The scattering length of the potential e^(−3r) (1 + e^(−r))² in the s wave, bounded by its Born series

In the continuum in three dimensions, H = −∇² + g v(r) (ħ = 1, mass ½), with v(r) = e^(−3r) (1 + e^(−r))². At zero energy and ℓ = 0 the radial function R approaches 1 − a/r. How tightly do N Born terms confine a at g = 60 and g = −4.8, and what changes with v multiplied by e^(−r)?

Bounds are rounded outwards (lower ones down, upper ones up), as is the limit on the eigenvalues x, but coefficients in formulas go to the nearest. Percentages, except shares of μ, come from the printed numbers.

Expand r R = Σ(−g)ⁿfₙ from the free solution f₀ = r. Later orders are bounded and solve −fₙ₊₁″ = v fₙ with fₙ₊₁(0) = 0. Then a = m₀g − m₁g² + m₂g³ − …, with mₙ = fₙ₊₁(∞).

v f₀ = r e^(−3r) + 2r e^(−4r) + r e^(−5r)
f₁ = 8239/54000 − (2/27 + r/9)e^(−3r) − (1/16 + r/8)e^(−4r) − (2/125 + r/25)e^(−5r)
m₀ = 8239/54000 ≈ 0.1525741
m₁ ≈ 0.02582096, m₂ ≈ 0.004804841, m₃ ≈ 0.0009063679, m₄ ≈ 0.0001713834, m₅ ≈ 0.00003242107, m₆ ≈ 6.133709×10⁻⁶

These are moments of a positive measure μ on the eigenvalues x of the Birman–Schwinger kernel K = √v (−∇²)⁻¹ √v, and a = ∫ g dμ/(1 + gx). Here Tr K = 497/1800 ≈ 0.27611 and Tr K² = 1322849/35280000 ≈ 0.037496, which exceeds each x², so 0 < x < 1/5.1. For g > −5.1, Jensen's inequality for dμ shows that (8239g/54000)/(1 + 0.169236g) is below a for repulsion and above it for attraction. For x dμ it gives a ≤ 8239g/54000 − 0.0258210g²/(1 + 0.186083g). For (1 − 5.1x)dμ, whose mean is (m₁ − 5.1m₂)/(m₀ − 5.1m₁) ≈ 0.0630184, it gives a ≥ 0.0307795g/(1 + 0.0630184g) + 0.121795g/(1 + 10g/51). With m₀m₂ − m₁² ≈ 0.000066372, m₀m₃ − m₁m₂ ≈ 0.000014223 and m₁m₃ − m₂² ≈ 3.1680×10⁻⁷, the two-point Gauss rule sharpens the first formula to (8239g/54000 + 0.00687363g²)/(1 + 0.214287g + 0.00477308g²). Decimals are shown rounded, while these formulas, the Born sums and the bounds use unrounded ones. The tables use such rules for N moments, fixing nodes at the ends of the range as needed (Radau, Lobatto), and gaps are relative to a as found by direct integration.

At g = 60 the series diverges, its radius being below m₀/m₁ ≈ 5.909:
N | Born sum | lower | upper | gap
1 | 9.154 | 0.71 | 9.16 | 743%
2 | −83.80 | 0.82 | 1.88 | 93%
3 | 954.0 | 0.95 | 1.52 | 50%
4 | −10790 | 1.092 | 1.41 | 28%
5 | 122500 | 1.098 | 1.157 | 5.2%
6 | −1390000 | 1.1338 | 1.154 | 1.8%
7 | 1.578×10⁷ | 1.1341 | 1.13720 | 0.27%
Direct integration (uncertified) gives 1.13652, so the upper bound has 86% of the slack at N = 4.

At g = −4.8 the sector has no bound state, since 4.8 < 5.1:
N | Born sum | lower | upper | gap
1 | −0.7324 | −12.46 | −0.73 | 165%
2 | −1.327 | −10.85 | −3.90 | 98%
3 | −1.859 | −10.16 | −6.30 | 54%
4 | −2.340 | −9.40 | −7.051 | 33%
5 | −2.776 | −7.57 | −7.0901 | 6.8%
6 | −3.173 | −7.126 | −7.092320 | 0.47%
7 | −3.533 | −7.09316 | −7.0923705 | 0.011%
Direct integration (uncertified) gives −7.0923720, so the four-term sum misses by 67% and the Gauss rule by 0.58%.

With v multiplied by e^(−r):
v f₀ = r e^(−4r) + 2r e^(−5r) + r e^(−6r)
f₁ = 7831/108000 − (1/32 + r/16)e^(−4r) − (4/125 + 2r/25)e^(−5r) − (1/108 + r/36)e^(−6r)
m₀ = 7831/108000 ≈ 0.07250926
m₁ ≈ 0.007621916, m₂ ≈ 0.0008783042, m₃ ≈ 0.0001025462
Now Tr K = 613/3600 ≈ 0.17028 and Tr K² ≈ 0.014348, so 0 < x < 1/8.3. For g > −8.3, 0.0131725g/(1 + 0.0359011g) + 0.0593368g/(1 + 10g/83) ≤ a ≤ 7831g/108000 − 0.00762192g²/(1 + 0.115234g). At g = 60 that is 0.683 ≤ a ≤ 0.884, around the integrated 0.756, a gap of 27% instead of 50%. The Gauss rule (7831g/108000 + 0.00198951g²)/(1 + 0.132555g + 0.00182066g²) gives a ≥ 0.742. Numerically, the largest x is 1/8.541 instead of 1/5.286, and its share of μ 88% again.